⁶⁴Ga in the p3/2–f5/2–p1/2 shell model with a quadrupole force

⁶⁴Ga is modelled as three protons and five neutrons outside an inert ⁵⁶Ni core, in the finite basis of the orbits 1p3/2, 0f5/2 and 1p1/2 at ε = 0, 0.8 and 1.1 MeV. They interact only through the force −0.1 MeV·(r₁r₂/b²)² P₂(cos θ₁₂) between distinct nucleons, for oscillator orbitals of length b. Bound the ground-state energy E, the lowest of 20,564 levels.

Bounds are rounded outwards (lower ones down, upper ones up). Gaps come from the printed numbers.

Diagonal elements of the interaction V, in MeV:
p3/2–p3/2, J = 0…3: −0.41, −0.08, 0.24, −0.08
p3/2–f5/2, J = 1…4: −0.35, 0.10, 0.20, −0.15 (T = 0) and −0.30, −0.01, 0.31, −0.08 (T = 1)
p3/2–p1/2, J = 1, 2: −0.41, −0.08 (T = 0) and 0.41, 0.08 (T = 1)
f5/2–f5/2, J = 0…5: −0.46, −0.30, −0.05, 0.19, 0.23, −0.17
f5/2–p1/2, J = 2, 3: 0.06, −0.28 (T = 0) and −0.06, 0.28 (T = 1)
p1/2–p1/2, J = 0, 1: 0, 0
Between J = 0 pairs in p3/2, f5/2, p1/2, V ≈ [−0.41, −0.10, −0.57; −0.10, −0.46, −0.48; −0.57, −0.48, 0].

Average over all determinants of protons (p3/2)³, neutrons (p3/2)⁴ (f5/2)¹. Pair counts times means of the unrounded V, isospin 0 then 1, are 7.5·(−0.081) + 13.5·0.135 for p3/2–p3/2 and 1.5·(−0.020) + 5.5·0.020 for p3/2–f5/2. With Σε = 0.8, this centroid gives E ≤ 2.10.

H is the sum over 28 pairs of V + (ε₁ + ε₂)/7, whose lowest eigenvalues, with their (J, T), are at least −0.901 (0, 1), −0.865 (1, 0), −0.720 (1, 0) and −0.592 (2, 0). So E ≥ 28·(−0.901) ≥ −25.23. By Yang's bound one pair state holds at most 8·18/(2·24) = 3 pairs, so filling the multiplets gives E ≥ 9·(−0.901) + 9·(−0.865) + 9·(−0.720) + 1·(−0.592) ≥ −22.97.

Minimizing ⟨H⟩ over two-body density matrices that obey necessary conditions gives a lower bound. Coupled to good angular momentum, the matrix has 63 entries, with ⟨T²⟩ ≥ 2. D, Q and G require ⟨O†O⟩ ≥ 0 for O = aa, a†a† and a†a, and T1 and T2 require ⟨O†O + OO†⟩ ≥ 0 for a†a†a† and a†a†a, in blocks labelled by the rank and isospin of O. Where a row's optimum clearly violates a block not yet imposed, one is named. The last row gives up isospin averaging, to fix exactly Z = 3 valence protons.
conditions | blocks, largest size | E ≥ | gap | violated eigenvalue | time
D | 10, 5 | −25.22 | 469% | G(1, 0): −3.3 | 30 ms
DQ | 20, 5 | −25.18 | 468% | G(1, 0): −3.0 | 50 ms
DG | 22, 8 | −5.85 | 66% | T2(5/2, 1/2): −0.16 | 70 ms
DQG | 32, 8 | −5.85 | 66% | T2(5/2, 1/2): −0.16 | 80 ms
+T1 | 45, 22 | −5.77 | 64% | T2(5/2, 1/2): −0.16 | 0.2 s
+T2 | 60, 66 | −4.33 | 34% | – | 1 s
+sharp Z | 64, 130 | −3.71 | 21% | – | 10 s
From above, Hartree–Fock (0.2 s) gives −1.58 and diagonalization (20,564 states, 2 s) gives −2.70. So −3.71 ≤ E ≤ −2.70 MeV, with the lower bound from the +sharp Z row, whose own certificate isn't printed. Gaps to that upper bound are shares of 4.80 MeV, the trial state's gain below the centroid.

In the trial state, the DQG certificate's squares make up its gap of 3.15 MeV (G 51%, D 49%). Of its 12 G blocks, these matter most. Listed, from unrounded values, are the lowest eigenvalue at the DQ optimum, the MeV lost if the block is dropped, its squares' value in the trial state, and the main transitions in its leading square (where that is well determined).
block | eigenvalue | loss | value | transitions
(1, 0) | −3.00 | 5.7 | 0.49 | 47% p3/2→p3/2, 37% f5/2→f5/2, 14% f5/2→p3/2
(1, 1) | −0.67 | 1.3 | 0.93 | 40% f5/2→p3/2, 29% p1/2→p1/2, 17% f5/2→f5/2
(0, 0) | 1.33 | 0.15 | 0.07 | –
(0, 1) | 0.56 | 0.042 | 0.04 | 70% p3/2→p3/2, 29% p1/2→p1/2
(2, 0) | −3.00 | 0.0071 | 0.03 | 32% p1/2→f5/2, 32% f5/2→p1/2, 31% f5/2→p3/2

The orbits' occupations (uncertified), and the number of pairs in the fullest J = 0 isotriplet, with I the total spin:
optimum | p3/2 | f5/2 | p1/2 | pairs | ⟨I²⟩
DQ | 4.00 | 2.00 | 2.00 | 28.00 | −204.0
DQG | 3.21 | 3.66 | 1.12 | 2.40 | 0.03
+T1 | 3.10 | 3.94 | 0.96 | 2.25 | 0.2
+T2 | 3.70 | 3.64 | 0.65 | 1.57 | 0.4
Hartree–Fock | 3.57 | 3.53 | 0.90 | 1.01 | 22.9
diagonalization | 3.57 | 3.54 | 0.89 | 1.25 | 6.0

Neighbouring nuclei, with the same H, have these two lower bounds and upper bound:
nucleus | DQG | +T2, proton number fixed exactly | E ≤
⁶²Ga | −4.39 | −3.75 | −2.94
⁶³Ga | −5.20 | −4.05 | −3.21
⁶⁴Ga | −5.85 | −3.71 | −2.70
⁶⁵Ga | −6.27 | −2.93 | −2.39
⁶⁶Ga | −6.54 | −1.50 | −0.33
Removing a neutron from ⁶⁴Ga changes E by −1.35 to 0.50 MeV. E(⁶³Ga) + E(⁶⁵Ga) − 2E(⁶⁴Ga) is between −1.58 and 1.82, which leaves its sign open.